Beyond T2 with three-electron density matrices: hydroxycyclobutadiene (C₄H₄O) with C4–O at 1.9 Å, (8e, 7o)

The model geometry is planar Cs, with these bond lengths in Å: C1–C2 1.33; C1–C4 1.55; C2–C3 1.55; C3–C4 1.33; C4–O 1.34; C1–H1 1.07; C2–H2 1.07; C3–H3 1.07; O–H4 0.97. Angles: C4–C1–C2 89°, O–C4–C1 130°, H1–C1–C2 137°, H2–C2–C1 136°, H3–C3–C2 134°, H4–O–C4 110°. Dihedral: H4–O–C4–C1 180°. From there C4–O is set to 1.9 Å, the pieces moving rigidly. H is the Coulomb Hamiltonian of 8 electrons in the 7 natural orbitals of a ¹A′ CASSCF/6-31G solution, with 14 inner orbitals (14 a′) kept full. This finite model is defined by its integrals in double precision, and its lower bounds say nothing about the continuum.

Orbitals (Cs labels; main atomic weights):
1 (a″): O 2pπ
2 (a″): π(C–C); C2 2p 26%, C1 2p 25%, C3 2p 25%
3 (a′): σ(C4–O); O 2p 62%, C4 2p 27%
4 (a″): mixed π; C3 2p 27%, C1 2p 25%, C4 2p 24%
5 (a″): mixed π; C4 2p 27%, C3 2p 25%, C2 2p 24%
6 (a′): σ*(C4–O); C4 2p 39%, O 2p 37%
7 (a″): π*(C–C); C1 2p 27%, C2 2p 26%, C4 2p 24%

The determinant Φ with occupations |2222000⟩ lies at −228.2934 hartree. E is H's lowest singlet eigenvalue, in millihartree (mEh) from there, and −E will be called the correlation energy. How much of the gap that the two-electron conditions leave do the four three-electron conditions close, and which of them matter?

Energy bounds are rounded outwards (lower ones down, upper ones up). The gaps and percentages that follow come from the printed numbers, except the last sentence's shares, which are rounded to add up to 100%.

⟨H⟩ is linear in the one- and two-electron density matrices (the moments), so its minimum under conditions that every state obeys is a lower bound, here certified in interval arithmetic. The minimizing moments are called the optimum. With annihilators a, occupations n = a†a and their total N, ⟨B†B⟩ ≥ 0 for any linear combination B of monomials aa (D), a†a† (Q) or a†a (G). For aaa (T1) or a†aa (T2), the three-electron terms cancel in ⟨B†B + BB†⟩ ≥ 0. The moments are spin-invariant, and obey the sum rules ⟨X(N − 8)⟩ = ⟨XS_z⟩ = 0 for X = 1 or a†a.

Full CI (260 ¹A′ functions) gives a state Ψ with the leading weights |2222000⟩ 0.801, |2220200⟩ 0.054, |2202020⟩ 0.052, |2121101⟩ 0.048, |2220002⟩ 0.0089, |2022200⟩ 0.0087. Ψ proves E ≤ −135.9354 and is numerically exact, so a lower bound's gap to that is its own slack. With two-electron moments alone:
conditions | E ≥ | gap | gap over −E | seconds
DQG | −142.73 | 6.7946 | 5.0% | 0.4
DQG+T1 | −138.16 | 2.2246 | 1.6% | 0.7
DQG+T1+T2 | −136.1093 | 0.1739 | 0.13% | 4.2

T1 and T2 each ask only that a sum of two squares be positive. With three-electron moments as further unknowns, each square can be held positive alone: ⟨B†B⟩ ≥ 0 for B of type aaa (D3) and a†a†a† (Q3), which add up to T1, and a†aa (E3) and a†a†a (F3), which add up to T2. The sum rules, now also with X = a†a†aa, tie the 56 electron triples to the 28 pairs. The unknowns grow from 365 to 3,903, and the new conditions are matrices of these sizes, by spatial symmetry.
operators | a′ | a″
D3, Q3, spin 1/2 | 52 | 60
D3, Q3, spin 3/2 | 20 | 15
E3, F3, spin 1/2 | 158 | 185
E3, F3, spin 3/2 | 72 | 75

Each line below adds some of them to DQG+T1+T2. An eigenvalue is the least value of a condition's mean square over B with coefficients of norm 1, and the last column has those below −10⁻⁵ of the conditions left out, at the optimum found. That optimum is uncertified. Its three-electron moments do not enter ⟨H⟩ and need not be unique, so one violated inequality can sometimes be mended at no cost, even where the whole condition cannot.
added | E ≥ | gap over −E | share of the DQG+T1+T2 gap closed | seconds | eigenvalues
D3 and Q3 | −136.1055 | 0.13% | 2.2% | 88 | E3 −0.0042, F3 −0.0042
E3 | −135.9832 | 0.035% | 73% | 123 | Q3 −0.00069, F3 −0.00086
F3 | −135.9483 | 0.0095% | 93% | 110 | D3 −0.00015, E3 −0.00019
E3 and F3 | −135.9416 | 0.0046% | 96% | 118 | –
all four | −135.9410 | 0.0041% | 97% | 121 | –

With D3 and Q3, the optimum violates F3, for example on orbitals 2 [π(C–C)], 3 [σ(C4–O)] and 6 [σ*(C4–O)]. Take B₁ = a†₂↑a†₆↓a₃↓ and B₂ = a†₂↑a†₃↑a₆↑.
rounded mean of | Ψ | optimum
B₁†B₁ = (1−n₂↑)n₃↓(1−n₆↓) = n₃↓ − n₂↑n₃↓ − n₃↓n₆↓ + n₂↑n₃↓n₆↓ | 0.03988 | 0.03981
B₂†B₂ = (1−n₂↑)(1−n₃↑)n₆↑ | 0.00282 | 0.00242
B₁†B₂ = (1−n₂↑)a†₃↑a†₃↓a₆↓a₆↑ | −0.01036 | −0.01023
In the last column the cross term's size exceeds the Cauchy–Schwarz limit √(0.03981×0.00242) = 0.00982. For B = B₁ + 4B₂, ⟨B†B⟩ = 0.03981 + 16×0.00242 − 8×0.01023 = −0.00331, against 0.00212 in Ψ. T2 lets this pass, because the optimum's ⟨BB†⟩ is about 12, which makes up for it. Imposing this 2×2 block alone gains next to nothing.

With E3, the optimum violates F3, for example on orbitals 1 [O 2pπ], 2 [π(C–C)], 3 [σ(C4–O)], 4 [mixed π], 6 [σ*(C4–O)] and 7 [π*(C–C)]. Take B₁ = a†₃↑a†₆↑a₂↓, B₂ = a†₃↑a†₆↑a₄↓ and B₃ = a†₁↑a†₄↑a₇↓.
rounded mean of | Ψ | optimum
B₁†B₁ = n₂↓(1−n₃↑)(1−n₆↑) = n₂↓ − n₂↓n₃↑ − n₂↓n₆↑ + n₂↓n₃↑n₆↑ | 0.001510 | 0.001515
B₂†B₂ = (1−n₃↑)n₄↓(1−n₆↑) | 0.000591 | 0.000579
B₃†B₃ = (1−n₁↑)(1−n₄↑)n₇↓ | 0.000040 | 0.000039
B₁†B₂ = (1−n₃↑)(1−n₆↑)a†₂↓a₄↓ | −0.000861 | −0.000854
B₁†B₃ = a†₂↓a₆↑a₃↑a†₁↑a†₄↑a₇↓ = −a†₁↑a†₂↓a†₄↑a₇↓a₆↑a₃↑ | 0.000012 | 0.000046
B₂†B₃ = a†₄↓a₆↑a₃↑a†₁↑a†₄↑a₇↓ = a†₁↑a†₄↑a†₄↓a₇↓a₆↑a₃↑ | 0.000003 | 0.000079
For B = B₁ + 2B₂ − 3B₃, the last column gives ⟨B†B⟩ = 0.001515 + 4×0.000579 + 9×0.000039 − 4×0.000854 − 6×0.000046 − 12×0.000079 = −0.000458, against 0.000682 in Ψ. T2 lets this pass, because the optimum's ⟨BB†⟩ is about 7.9, which makes up for it. Imposing this 3×3 block alone gains next to nothing.

The optima can be compared with Ψ. In this selection, n with no arrow counts both spins, and S is an orbital's spin.
rounded mean of | Ψ | all four | DQG+T1+T2 | DQG
n₁ | 1.995 | 1.995 | 1.995 | 1.989
n₂ | 1.912 | 1.912 | 1.912 | 1.912
n₃ | 1.867 | 1.867 | 1.867 | 1.861
n₄ | 1.803 | 1.803 | 1.802 | 1.777
n₅ | 0.199 | 0.199 | 0.200 | 0.223
n₆ | 0.134 | 0.134 | 0.134 | 0.149
n₇ | 0.090 | 0.090 | 0.090 | 0.089
a†₆↑a†₆↓a₃↓a₃↑ | −0.237 | −0.237 | −0.237 | −0.242
a†₅↑a†₅↓a₄↓a₄↑ | −0.226 | −0.226 | −0.226 | −0.222
a†₇↑a†₇↓a₄↓a₄↑ | −0.096 | −0.096 | −0.096 | −0.096
S₂·S₄ | −0.036 | −0.036 | −0.036 | −0.041
S₅·S₇ | −0.036 | −0.036 | −0.036 | −0.037

So −135.9410 ≤ E ≤ −135.9354. The three-electron conditions divide the gap by about 0.1739/0.0056 = 31, for 29 times the run time. What is left is the sum of the certificate's squares in Ψ. In the one found, before rounding, F3 holds 54%, E3 holds 41%, Q3 holds 4% and the others 1%.